26 free fermions in a polyomino of 13 squares

· · · A ·
B C D E ·
F G H I J
· K L M ·

A to M are unit squares. Spinless fermions fill the lowest 26 levels λₙ of the continuum −∇² in their union, which has hard walls. Bound each level and the total energy. Is Weyl's two-term formula a bound?

Bounds are rounded outwards (lower ones down, upper ones up). Gaps and percentages come from the printed numbers.

With area 13, the Li–Yau bound on the sum is 2π×26²/13 ≥ 326.7. Cutting the region into rectangles, and freeing each side that isn't entirely wall, lowers every level. A rectangle's levels are π² times the sum of (half-waves/length)² along x and y:

piece | size | hard on | levels/π²
A | 1×1 | left, right, top | 1 + (1/2)² = 5/4; too high: 1 + (3/2)² = 13/4
BF | 1×2 | left, bottom, top | (1/2)² + (1/2)² = 1/2; (1/2)² + 1 = 5/4; (1/2)² + (3/2)² = 5/2; (3/2)² + (1/2)² = 5/2; too high: (3/2)² + 1 = 13/4
CDEGHIKLM | 3×3 | bottom | 0 + (1/6)² = 1/36; (1/3)² + (1/6)² = 5/36; 0 + (1/2)² = 1/4; (1/3)² + (1/2)² = 13/36; (2/3)² + (1/6)² = 17/36; 0 + (5/6)² = 25/36; (2/3)² + (1/2)² = 25/36; (1/3)² + (5/6)² = 29/36; 1 + (1/6)² = 37/36; (2/3)² + (5/6)² = 41/36; 1 + (1/2)² = 5/4; 0 + (7/6)² = 49/36; (1/3)² + (7/6)² = 53/36; 1 + (5/6)² = 61/36; (2/3)² + (7/6)² = 65/36; (4/3)² + (1/6)² = 65/36; (4/3)² + (1/2)² = 73/36; 0 + (3/2)² = 9/4; (1/3)² + (3/2)² = 85/36; 1 + (7/6)² = 85/36; (4/3)² + (5/6)² = 89/36; too high: (2/3)² + (3/2)² = 97/36
J | 1×1 | right, bottom, top | (1/2)² + 1 = 5/4; too high: (3/2)² + 1 = 13/4

Hard partitions raise every level:

piece | size | levels/π²
A, J | 1×1 | 1 + 1 = 2; too high: 1 + 2² = 5
BF | 1×2 | 1 + (1/2)² = 5/4; 1 + 1 = 2; 1 + (3/2)² = 13/4; too high: 2² + (1/2)² = 17/4
CDEGHIKLM | 3×3 | (1/3)² + (1/3)² = 2/9; (1/3)² + (2/3)² = 5/9; (2/3)² + (1/3)² = 5/9; (2/3)² + (2/3)² = 8/9; (1/3)² + 1 = 10/9; 1 + (1/3)² = 10/9; (2/3)² + 1 = 13/9; 1 + (2/3)² = 13/9; (1/3)² + (4/3)² = 17/9; (4/3)² + (1/3)² = 17/9; 1 + 1 = 2; (2/3)² + (4/3)² = 20/9; (4/3)² + (2/3)² = 20/9; 1 + (4/3)² = 25/9; (4/3)² + 1 = 25/9; (1/3)² + (5/3)² = 26/9; (5/3)² + (1/3)² = 26/9; (2/3)² + (5/3)² = 29/9; (5/3)² + (2/3)² = 29/9; (4/3)² + (4/3)² = 32/9; 1 + (5/3)² = 34/9; (5/3)² + 1 = 34/9; too high: (1/3)² + 2² = 37/9

Crouzeix–Raviart levels μₙ on triangles of diameter at most h give 1/λₙ ≤ 1/μₙ + (0.1893h)² (Liu). This proves λ₃₀ ≥ 37, which lets the Lehmann–Goerisch method turn 29 piecewise polynomial Ritz functions into lower bounds. Level by level, there are four lower bounds and two upper ones:

n | ≥ cut | ≥ enclosing 5×4 box | ≥ Liu | ≥ Lehmann | ≤ Ritz | ≤ partitioned
1 | 0.27 | 1.01 | 1.87 | 1.87637 | 1.87638 | 2.20
2 | 1.37 | 2.19 | 3.89 | 3.90764 | 3.90765 | 5.49
3 | 2.46 | 2.86 | 5.20 | 5.22469 | 5.22471 | 5.49
4 | 3.56 | 4.04 | 6.50 | 6.53314 | 6.53316 | 8.78
5 | 4.66 | 4.16 | 8.21 | 8.26067 | 8.26070 | 10.97
6 | 4.93 | 5.94 | 9.63 | 9.70465 | 9.70467 | 10.97
7 | 6.85 | 6.02 | 10.48 | 10.54430 | 10.54432 | 12.34
8 | 6.85 | 6.93 | 11.63 | 11.71051 | 11.71054 | 14.26
9 | 7.95 | 7.13 | 12.57 | 12.65290 | 12.65292 | 14.26
10 | 10.14 | 8.78 | 14.05 | 14.15861 | 14.15864 | 18.65
11 | 11.24 | 9.10 | 14.79 | 14.88796 | 14.88798 | 18.65
12 | 12.33 | 10.26 | 15.78 | 15.88243 | 15.88245 | 19.74
13 | 12.33 | 10.48 | 17.60 | 17.74194 | 17.74196 | 19.74
14 | 12.33 | 11.44 | 18.40 | 18.56462 | 18.56464 | 19.74
15 | 12.33 | 11.86 | 19.60 | 19.73920 | 19.73921 | 19.74
16 | 13.43 | 12.33 | 20.14 | 20.36362 | 20.36371 | 21.94
17 | 14.53 | 13.42 | 21.01 | 21.19374 | 21.19378 | 21.94
18 | 16.72 | 14.82 | 23.25 | 23.52486 | 23.52496 | 27.42
19 | 17.82 | 15.42 | 24.22 | 24.49797 | 24.49813 | 27.42
20 | 17.82 | 15.81 | 25.01 | 25.24423 | 25.24447 | 28.52
21 | 20.01 | 16.18 | 26.85 | 27.16515 | 27.16546 | 28.52
22 | 22.20 | 16.67 | 27.30 | 27.64439 | 27.64467 | 31.81
23 | 23.30 | 17.00 | 27.74 | 28.12395 | 28.12424 | 31.81
24 | 23.30 | 18.97 | 29.85 | 30.23904 | 30.23979 | 32.08
25 | 24.39 | 19.73 | 30.92 | 31.39074 | 31.39168 | 35.10
26 | 24.67 | 19.76 | 32.09 | 32.52498 | 32.52666 | 37.29

Below, bracketing sums the cut and partitioned columns, and the finer Liu row and the last row sum theirs. The other rows are separate runs. Rows with a polynomial degree use Lehmann–Goerisch and Ritz, on meshes that are plain or graded towards the re-entrant corners. Liu's totals are compared with the last upper bound.

method | size | total ≥ | total ≤ | gap/upper | time
bracketing | 4 and 4 pieces | 327 | 525 | 38% | –
Liu, h = 0.35 | 588 edges | 402.3 | – | 13% | 0.1 s
Liu, h = 0.088 | 9840 edges | 458.5 | – | 1.0% | 2.5 s
degree 2 | 173 functions | no bound, as Ritz value 29 is 37.81 | 485.9 | – | 20 ms
degree 3 | 415 functions | 457.4 | 464.8 | 1.6% | 70 ms
degree 3, graded | 823 functions | 460.1 | 464.2 | 0.88% | 0.1 s
degree 5, graded | 3531 functions | 463.3023 | 463.3075 | 0.0011% | 0.6 s

With perimeter 18, Weyl's (13λ − 18√λ)/(4π) = n − 1/2 gives 2.80, 4.33, 5.73, 7.06, 8.35, 9.61, 10.8, 12.1, 13.3, 14.4, 15.6, 16.8, 17.9, 19.1, 20.2, 21.4, 22.5, 23.6, 24.8, 25.9, 27.0, 28.1, 29.2, 30.3, 31.4, 32.5. It is over 0.6% too high for n = 1, 2, 3, 4, 5, 7, 8, 9, 10, 11, 12, 13, 14, 15, 16, 17, 19, 20, 22 and 23 and over 0.6% too low for n = 6 and 21, so it bounds the levels from neither side. Its total is 475.